Ground state of 19 particles with the Coulomb repulsion 1/r on a sphere under gravity

19 identical classical particles lie on the sphere ρ² + z² = 1, each with the energy U = (1 + z) (ρ is the distance from the z axis). Each of the 171 pairs adds v = 1/r, with r the straight-line distance. Enclose the lowest energy E₀ over all configurations.

Bounds are rounded outwards (lower ones down, upper ones up). Gaps come from the printed bounds.

The tangent in r² at r = 1.45 gives v ≥ 1.0344 − 0.16401r² (rounded outwards). All points lie in a ball of squared radius 1, so Σ_pairs r² ≤ 361, while U ≥ 0, and E₀ ≥ 117.6.

The best of 600 numerical descents (point group C2v), with its particles grouped by place on the meridian, and with distances and energies from the unrounded positions:
particles | ρ | z | azimuths φ (°) | nearest r | ΣU | Σv within
4 | 0.627 | 0.779 | 48 132 228 312 | 0.839 | 7.116 | 6.125
8 | 0.97 to 1 | −0.03 to 0.23 | 0 44 90 136 180 224 270 316 | 0.76 to 0.79 | 8.468 | 22.213
6 | 0.72 to 0.79 | −0.69 to −0.61 | 0 60 120 180 240 300 | 0.72 to 0.76 | 2.002 | 14.694
1 | 0 | −1 | – | 0.781 | 0 | 0
Pairs between rows add 25.673 (1 with 2), 14.026 (1 with 3), 2.121 (1 with 4), 38.044 (2 with 3), 5.518 (2 with 4), 7.383 (3 with 4). The total, verified and rounded up, gives E₀ ≤ 153.39.

Let K(x, x′) = Σ_m K_m(s, s′) cos m(φ − φ′), s being the place on the meridian. If each K_m is a positive semidefinite form in a few functions of s, then Σ_ij K, with i = j included, is a sum of squares. Subtracting it and sharing the one-body terms among the pairs gives E₀ ≥ 171 min [v − 2K(x, x′) + W(x) + W(x′)] with W = [U − K(x, x)]/18. With functions adapted to the trial configuration above, a semidefinite program picks K at sampled positions, and the minimum is then bounded rigorously on small cells that cover all positions. Its dual, the relaxed optimum, is a pair distribution that no configuration need have. The table gives its (uncertified) particle count and mean z in zones cut midway between the rows above. Gaps are relative to 19a|v′(a)| = 24.9, with a = 0.763 the median nearest distance.
functions for m = 0, 1, … | relaxed optimum | lower bound | gap | seconds
4 3 1 | 5.2 at 0.62, 6.41 at −0.05, 5.33 at −0.58, 2.06 at −0.98 | 144.43 | 36% | 4.5
6 3 3 1 1 | 2.3 at 0.82, 8.61 at 0.18, 6.92 at −0.6, 1.17 at −0.97 | 149.73 | 15% | 4.4
8 6 4 4 3 1 1 | 3.49 at 0.74, 7.98 at 0.1, 6.95 at −0.64, 0.58 at −0.95 | 152.87 | 2.1% | 4.8
11 8 7 6 5 5 4 2 1 1 | 3.55 at 0.77, 7.91 at 0.1, 6.68 at −0.62, 0.86 at −0.97 | 153.17 | 0.88% | 6.0
13 12 11 10 9 8 7 6 5 4 2 1 1 | 3.7 at 0.76, 7.84 at 0.09, 6.54 at −0.62, 0.92 at −0.96 | 153.20 | 0.76% | 11

Of the best kernel's gap of 0.19 (with shares from unrounded values), 41% is the trial's Σ_ij K, led by m = 2 (13%), m = 4 (11%), m = 0 (7%) and m = 6 (5%). Passing from sampled positions to whole cells loses 12%, and the rest is pairs above the minimum.

The number n of particles with z > cos(5π/16) ≈ 0.556 is 4 in the trial and 3.60 in the best kernel's relaxed optimum. Adding up the table's zones by their means would give 3.70, but the cut runs through a zone. Once n is fixed, pairs with two, one or no particles there can have separate minima. For n = 4 a new kernel gives 6 × 0.896 + 60 × 0.89595 + 105 × 0.89589 ≥ 153.20. One more kernel is made for n = 0 to 3 together and one for n = 5 to 19 together (32 s in all), and each n takes the best bound from any kernel, the earlier ones included:
n | E, at least
0 to 5 | 153.20
6 to 7 | 153.21
8 to 9 | 153.22
10 | 153.23
11 to 12 | 153.24
13 to 14 | 153.25
15 to 16 | 153.26
17 | 153.27
18 to 19 | 153.28
No value of n is ruled out. In all, 153.20 ≤ E₀ ≤ 153.39, a gap of 0.76% against the tangent's 144%.